Quantum bond vibrations in a C₂₈H₁₆⁻ skeleton with seven six-membered rings

In a Su–Schrieffer–Heeger model without Coulomb terms, 29 π electrons in all, each of spin ½, move on 28 carbon atoms, bonded along 1–2–3–4–5–6–7–8–9–10–1, 4–9, 5–14–13–12–11–6, 11–21–22–23–24–25–20–21, 12–18–19–20, 13–15–16–17–18, 17–28–27–26–19. The one-electron matrix h has −t on each of the 34 bonds, and each t is the coordinate of its own untruncated oscillator, with the potential (t − 1)²/κ and the quantum ω. In units of an unstrained bond's hopping, κ = 0.6 and ω = 0.05. Enclose the ground energy E, counted from the free oscillators' zero-point energy.

Bounds are rounded outwards (lower ones down, upper ones up), and both terms of a bond's energy are rounded so as to lower it. The tables' gaps come from the printed numbers.

At t = 1, det(x + h) = (x − 1)²(x + 1)²(x²⁴ − 32x²² + 444x²⁰ − 3520x¹⁸ + 17686x¹⁶ − 59029x¹⁴ + 133320x¹² − 203521x¹⁰ + 205959x⁸ − 132603x⁶ + 50484x⁴ − 9937x² + 729). The occupied Hückel levels are −2.640, −2.357, −2.105, −1.977, −1.652, −1.478, −1.450, −1.315, −1.101, −1.000, −1.000, −0.755, −0.666, −0.404, 0.404, the last singly, which before rounding give −39.397. A Lewis structure that doubles 1–10, 2–3, 4–9, 5–14, 6–11, 7–8, 12–13, 15–16, 17–28, 18–19, 20–25, 21–22, 23–24, at t = 1.6, gives E ≤ −13·2.6 = −33.8.

At any geometry the electrons' energy is at least −tr|X| + μ, with X = h − μ, and tr|X| ≤ tr(A + XA⁻¹X)/2 for every matrix A > 0. That is quadratic in the t's, so H lies above a set of softened harmonic oscillators. For μ = 0 and a diagonal A, each atom adds −A/2. A bond gains −ct², with c the mean of 1/A on its two atoms, and its ground energy is −c/(1 − κc) + (ω/2)(√(1 − κc) − 1).
A = 2.2, as in McClelland's bound, gives E ≥ −28·1.1 − 34(0.625 + 0.0037) = −52.1758. Better, take A = 2 on the 16 atoms with two bonds and 2.4 on the twelve atoms with three bonds:
ten bonds of type 2–2: c = 1/2, 1 − κc = 7/10, energy −0.7143 − 0.0041
twelve bonds of type 2–3: c = 11/24, 1 − κc = 29/40, energy −0.6322 − 0.0038
twelve bonds of type 3–3: c = 5/12, 1 − κc = 3/4, energy −0.5556 − 0.0034
So E ≥ −(16·2 + 12·2.4)/2 − 10·0.7184 − 12·0.636 − 12·0.559 = −51.924.

From above, relaxing the bonds to t = 1 + κp, with p the bond order, moves the levels to −3.49, −3.15, −2.85, −2.67, −2.26, −2.02, −1.96, −1.77, −1.50, −1.36, −1.35, −1.07, −0.94, −0.56, 0.56, at an elastic cost of 6.985. From the unrounded levels, that determinant gives E ≤ −46.371, and mixing in states with one phonon and one electron–hole pair gives E ≤ −46.424 (50 ms). The tables give upper minus lower bound relative to the upper bound's gain over Hückel, here 7.027. The choice A = |X|, with μ at the Fermi level, makes the inequality exact at one geometry, but here μ lies on the half-filled level, so |X| is singular. The first two rows are worked above, and the last bound is a separate certificate with a full matrix A.
A | E ≥ | gap
a number | −52.1758 | 82%
by number of bonds | −51.924 | 78%
optimized (60 ms) | −46.726 | 4.3%

The optimized A leaves frequencies of 0.42 to 0.85 times ω. Against the determinant it loses 0.355, 27% of that in the potential's minimum and 73% in zero-point energy, while the phonon admixture gains 0.053. Uncertified:
bonds | relaxed t | mean t in the lower bound
1–2, 3–4, 19–26, 20–25, 23–24 | 1.36 | 1.36
1–10, 22–23 | 1.43 | 1.43
2–3, 24–25 | 1.42 | 1.42
4–5 | 1.26 | 1.26
4–9 | 1.33 | 1.32
5–6, 13–15, 16–17 | 1.32 | 1.31
5–14 | 1.38 | 1.38
6–7 | 1.34 | 1.33
6–11 | 1.28 | 1.29
7–8, 15–16 | 1.43 | 1.44
8–9 | 1.31 | 1.30
9–10, 17–28, 18–19, 20–21 | 1.33 | 1.33
11–12, 21–22 | 1.34 | 1.34
11–21 | 1.29 | 1.28
12–13 | 1.31 | 1.31
12–18 | 1.30 | 1.30
13–14 | 1.32 | 1.33
17–18 | 1.32 | 1.32
19–20 | 1.26 | 1.25
26–27 | 1.38 | 1.39
27–28 | 1.42 | 1.41

one change | range of relaxed t | E ≥, optimized A | E ≤ | gap
ω = 0.03 | as above | −46.618 | −46.404 | 3.1%
ω = 0.3 | as above | −47.803 | −46.642 | 16%
ω = 0.5 | as above | −48.543 | −46.780 | 24%
ω = 1 | as above | −50.240 | −47.049 | 42%
κ = 0.1 | 1.04 to 1.07 | −40.652 | −40.569 | 7.1%
κ = 0.2 | 1.09 to 1.14 | −41.874 | −41.741 | 5.7%
κ = 0.3 | 1.13 to 1.21 | −43.091 | −42.912 | 5.1%
κ = 1.2 | 1.48 to 1.89 | −53.995 | −53.451 | 3.9%
κ = 1.5 | 1.59 to 2.13 | −57.655 | −56.968 | 3.9%